A sum of squares for a compass model in a field on an infinite two-leg ladder

Each site has a spin ½ with Pauli matrices X, Y, Z, and a string is a product of these. H is the sum of h over all shifts of the site numbers by multiples of 2. Enclose the ground-state energy per cell, e₀, for
  (a) h = −2X₁X₂ − 2Z₁Z₃ − 2Z₂Z₄ − Z₁ − Z₂
  (b) h = Z₁Z₂ + X₁X₃ + X₂X₄ − X₁ − X₂

Bounds are rounded outwards (lower ones down, upper ones up). Unless stated otherwise, percentages come from the rounded numbers as printed.

(a) Giving each term its own lowest eigenvalue, e₀ ≥ −8. The aim is to write the energy as a constant plus squares A†A, whose means cannot be negative. H is unchanged by shifts. Average the ground state over them, and write ≃ between operators that then have equal means. In A†A, two strings with real coefficients leave a cross term only if they commute, and a relative factor i reverses that. Take
  A₁ = 4 − 2Z₁Z₃ − X₃X₄ − 2Z₃
    A₁² = 25 − 16Z₁Z₃ − 8X₃X₄ − 16Z₃ + 8Z₁ ≃ 25 − 16Z₁Z₃ − 8X₁X₂ − 8Z₁
  A₂ = 4 − 2Z₂Z₄ − X₃X₄ − 2Z₄
    A₂² = 25 − 16Z₂Z₄ − 8X₃X₄ − 16Z₄ + 8Z₂ ≃ 25 − 16Z₂Z₄ − 8X₁X₂ − 8Z₂
Let W = A₁² + A₂², and compare it with the energy term by term:
operator | coefficient in W | in 8h
X₁X₂ | −8 − 8 = −16 | −16
Z₁Z₃ | −16 | −16
Z₂Z₄ | −16 | −16
Z₁ | −8 | −8
Z₂ | −8 | −8
1 | 25 + 25 = 50 | 0
So 8h ≃ W − 50. As ⟨W⟩ ≥ 0, e₀ ≥ −25/4 = −6.25.

For an upper bound, start from the state with Z₁ = Z₂ = 1, repeated every two sites. With c = cos θ and s = sin θ, U = exp(iθG/2) has U†PU = cP + i·sPG if P anticommutes with G. Apply U, with all its repeats, for
  G = X₁Y₂, c₁ = 40/41, s₁ = −9/41
Only products of the fixed strings have nonzero means in the starting state, so ⟨X₁X₂⟩ = −s₁ = 9/41, ⟨Z₁Z₃⟩ = ⟨Z₂Z₄⟩ = c₁² = 1600/1681, ⟨Z₁⟩ = ⟨Z₂⟩ = c₁ = 40/41. This gives ⟨h⟩ = −2·(9/41) − 2·(1600/1681) − 2·(1600/1681) − 40/41 − 40/41 ≤ −6.1975.

Hence −6.25 ≤ e₀ ≤ −6.1975, a gap of 0.85% of the trial energy's depth below the spectrum's mean (at 0). A ring of 12 sites gives −6.201 (uncertified). Of the unrounded lower bound's slack in that ring, in shares rounded to add up, the squares in turn hold 50%, 50%.

(b) Term by term, e₀ ≥ −5. Average as before. Take
  A₁ = 4 + 3X₁X₃ − 6X₁ − 11X₃ − 4X₅ + 4iY₃Z₄ − X₁X₅
    A₁†A₁ = 215 + 156X₁X₃ − 106X₁ − 124X₃ − 20X₅ + 40X₁X₅ − 2X₁X₃X₅ − 24X₁Z₃Z₄ + 82X₃X₅ + 88Z₃Z₄ ≃ 215 + 238X₁X₃ − 250X₁ + 40X₁X₅ − 2X₁X₃X₅ − 24X₁Z₃Z₄ + 88Z₁Z₂
  A₂ = 6 + 7X₂X₄ − 4X₂ − 4X₄ − 3iZ₁Y₂X₄
    A₂†A₂ = 126 + 116X₂X₄ − 104X₂ − 104X₄ + 42Z₁Z₂ − 24Z₁Z₂X₄ ≃ 126 + 116X₂X₄ − 208X₂ + 42Z₁Z₂ − 24Z₁Z₂X₄
  A₃ = 6 + 3Z₅Z₆ − 3X₁X₅ − 2X₂X₆
    A₃² = 58 + 36Z₅Z₆ − 36X₁X₅ − 24X₂X₆ + 12X₁X₂X₅X₆ ≃ 58 + 36Z₁Z₂ − 36X₁X₅ − 24X₂X₆ + 12X₁X₂X₅X₆
  A₄ = 3 + X₁ + 6Z₃Z₄ + X₆ − iZ₃Y₄ + 2iX₂Z₃Y₄ + 3iZ₃Y₄X₆
    A₄†A₄ = 61 + 6X₁ + 36Z₃Z₄ + 12X₁Z₃Z₄ + 2X₁X₆ + 12Z₃Z₄X₆ − 12X₄ + 24X₂X₄ + 36X₄X₆ − 4X₂ + 12X₂X₆ ≃ 61 + 6X₁ + 36Z₁Z₂ + 12X₁Z₃Z₄ + 2X₁X₆ + 12Z₁Z₂X₄ − 16X₂ + 60X₂X₄ + 12X₂X₆
Let W = A₁†A₁ + A₂†A₂ + A₃² + 2A₄†A₄:
operator | in W | in 240h
Z₁Z₂ | 88 + 42 + 36 + 2·36 = 238 | 240
X₁X₃ | 238 | 240
X₂X₄ | 116 + 2·60 = 236 | 240
X₁ | −250 + 2·6 = −238 | −240
X₂ | −208 + 2·(−16) = −240 | −240
X₁X₅ | 40 − 36 = 4 | 0
X₁X₃X₅ | −2 | 0
X₁Z₃Z₄ | −24 + 2·12 = 0 | 0
Z₁Z₂X₄ | −24 + 2·12 = 0 | 0
X₂X₆ | −24 + 2·12 = 0 | 0
X₁X₂X₅X₆ | 12 | 0
X₁X₆ | 2·2 = 4 | 0
1 | 215 + 126 + 58 + 2·61 = 521 | 0
So 240h ≃ W − 521 + 2Z₁Z₂ + 2X₁X₃ + 4X₂X₄ − 2X₁ − 4X₁X₅ + 2X₁X₃X₅ − 12X₁X₂X₅X₆ − 4X₁X₆. As ⟨W⟩ ≥ 0 and no string's mean exceeds 1 in size, e₀ ≥ (−521 − 2 − 2 − 4 − 2 − 4 − 2 − 12 − 4)/240 = −553/240 ≥ −2.3042.

For an upper bound, take these blocks side by side (unnormalized, with Z = 1 on ↑), repeated every four sites:
  |↑⟩ + |↓⟩ on site 2, with ⟨X₂⟩ = 1, ⟨Z₂⟩ = 0
  2|↑↑↑⟩ + 2|↑↑↓⟩ − 3|↑↓↑⟩ − 3|↑↓↓⟩ − 3|↓↑↑⟩ − 3|↓↑↓⟩ + 2|↓↓↑⟩ + 2|↓↓↓⟩ on sites 3, 4 and 5, with ⟨X₃⟩ = ⟨X₄⟩ = ⟨X₃X₅⟩ = −12/13, ⟨X₅⟩ = 1, ⟨Z₅⟩ = 0, ⟨Z₃Z₄⟩ = −5/13
A term's mean is the product of its parts' means in the blocks. The terms of h and of its shift by 2 give e₀ ≤ [−12/13 − 12/13 − 1 − 1 − 5/13 − 12/13 − 12/13 + 12/13 + 12/13]/2 = −55/26 ≤ −2.1153.

Hence −2.3042 ≤ e₀ ≤ −2.1153, a gap of 8.9% of the trial energy's depth below the spectrum's mean (at 0). A ring of 12 sites gives −2.170. The squares hold 16%, 14%, 20%, 28%, and the leftover terms 22%.